Quantum Max Cut on a polyhedron of 16 triangles and 1 hexagon

On 12 qubits, hᵢⱼ = (1 − SWAPᵢⱼ)/2 projects on a singlet. Bound the top eigenvalue λ of Σ hᵢⱼ over the 27 edges 1–2, 1–3, 1–10, 1–11, 2–3, 2–7, 2–11, 3–4, 3–7, 4–5, 4–6, 4–7, 5–6, 5–8, 5–9, 6–7, 6–8, 7–8, 7–11, 8–9, 8–11, 8–12, 9–10, 9–12, 10–11, 10–12, 11–12.

Bounds are rounded outwards (lower ones down, upper ones up). Percentages come from the printed bounds, and the share of λ that the matching achieves is rounded down.

Any state's score bounds λ from below. A maximum cut, {1,3,5,6,7,9,11,12} | {2,4,8,10}, misses 1–3, 1–11, 3–7, 5–6, 5–9, 6–7, 7–11, 9–12, 11–12, and scores 18/2 as a product state. Singlets on the matching 1–11, 2–3, 4–6, 5–9, 7–8, 10–12 leave 1/4 on the other edges, and score 6 + 21/4 = 11.25.

From above, a star of d edges has Σh ≤ (d+1)/2, so the positive parts of 2⟨h⟩ − 1 form a fractional matching. Its dual, yᵢ + yⱼ ≥ 1 with y = 1/2 on every vertex, gives λ ≤ (27 + 6)/2 = 16.5.

Squares of Hermitian operators are nonnegative, and expand by h² = h and {hᵢⱼ, hᵢₖ} = (hᵢⱼ + hᵢₖ − hⱼₖ)/2. Images are under the 6 symmetries generated by (1 3)(4 10)(5 9)(6 12)(7 11) and (1 4 9)(2 6 12)(3 5 10)(7 8 11).
  (3 − 2(h₁,₂ + h₁,₃ + h₂,₃))² = 9 − 6(h₁,₂ + h₁,₃ + h₂,₃), weight 1, 3 images
  (3 − 2(h₁,₁₀ + h₁,₁₁ + h₁₀,₁₁))² = 9 − 6(h₁,₁₀ + h₁,₁₁ + h₁₀,₁₁), weight 1, 3 images
  (3 − 2(h₂,₇ + h₂,₁₁ + h₇,₁₁))² = 9 − 6(h₂,₇ + h₂,₁₁ + h₇,₁₁), weight 1, 3 images
The weighted sum is ≥ 0, with constant 3×9 + 3×9 + 3×9 = 81. Each coefficient of −h should reach 6:
  1–2, 2–3, 4–6, 5–6, 9–12, 10–12: 6
  1–3, 4–5, 9–10: 6
  1–10, 3–4, 5–9: 6
  1–11, 3–7, 4–7, 5–8, 8–9, 10–11: 6
  2–7, 2–11, 6–7, 6–8, 8–12, 11–12: 6
  7–8, 7–11, 8–11: 6
So λ ≤ 81/6 = 13.5.

Diagonalization certifies 12.6713 ≤ λ ≤ 12.6714. Measured from the lower end, the stars are 30% off and these squares 6.5%. At level k of a hierarchy, a semidefinite program finds the best sum of squares of degree-k polynomials in Paulis or swaps:
  Pauli level 1 (14 moments): λ ≤ 16.8751, 33% off
  swap level 1 (279 moments): λ ≤ 13.0898, 3.3% off
  Pauli level 2 (279 moments, 0.3 s): λ ≤ 12.8961, 1.8% off

Uncertified ⟨h⟩ at swap level 1 (in brackets, the top eigenstate), for one edge of each symmetry class: 0.46 (0.54) on 1–2, 0.55 (0.35) on 1–3, 0.65 (0.66) on 1–10, 0.39 (0.39) on 1–11, 0.54 (0.47) on 2–7, 0.38 (0.42) on 7–8.

Total spin 6 scores 0. For each lower total spin S, the top eigenvalue, and its bound from swap level 1 with ⟨hS²⟩ = S(S+1)⟨h⟩ imposed:
  S = 5, irrep [11,1], dimension 12 − 1 = 11: x/2 ≈ 3.866, where x² − 12x + 33 = 0; bound 3.964
  S = 4, irrep [10,2], dimension 66 − 12 = 54: 6.867; bound 7.201
  S = 3, irrep [9,3], dimension 220 − 66 = 154: 9.240; bound 9.682
  S = 2, irrep [8,4], dimension 495 − 220 = 275: 11.067; bound 11.477
  S = 1, irrep [7,5], dimension 792 − 495 = 297: 12.110; bound 12.621
  S = 0, irrep [6,6], dimension 924 − 792 = 132: 12.671; bound 13.078
Only S = 0 has a bound reaching λ.

By the printed squares alone, the matching achieves 11.25/13.5 ≥ 83.3% of λ.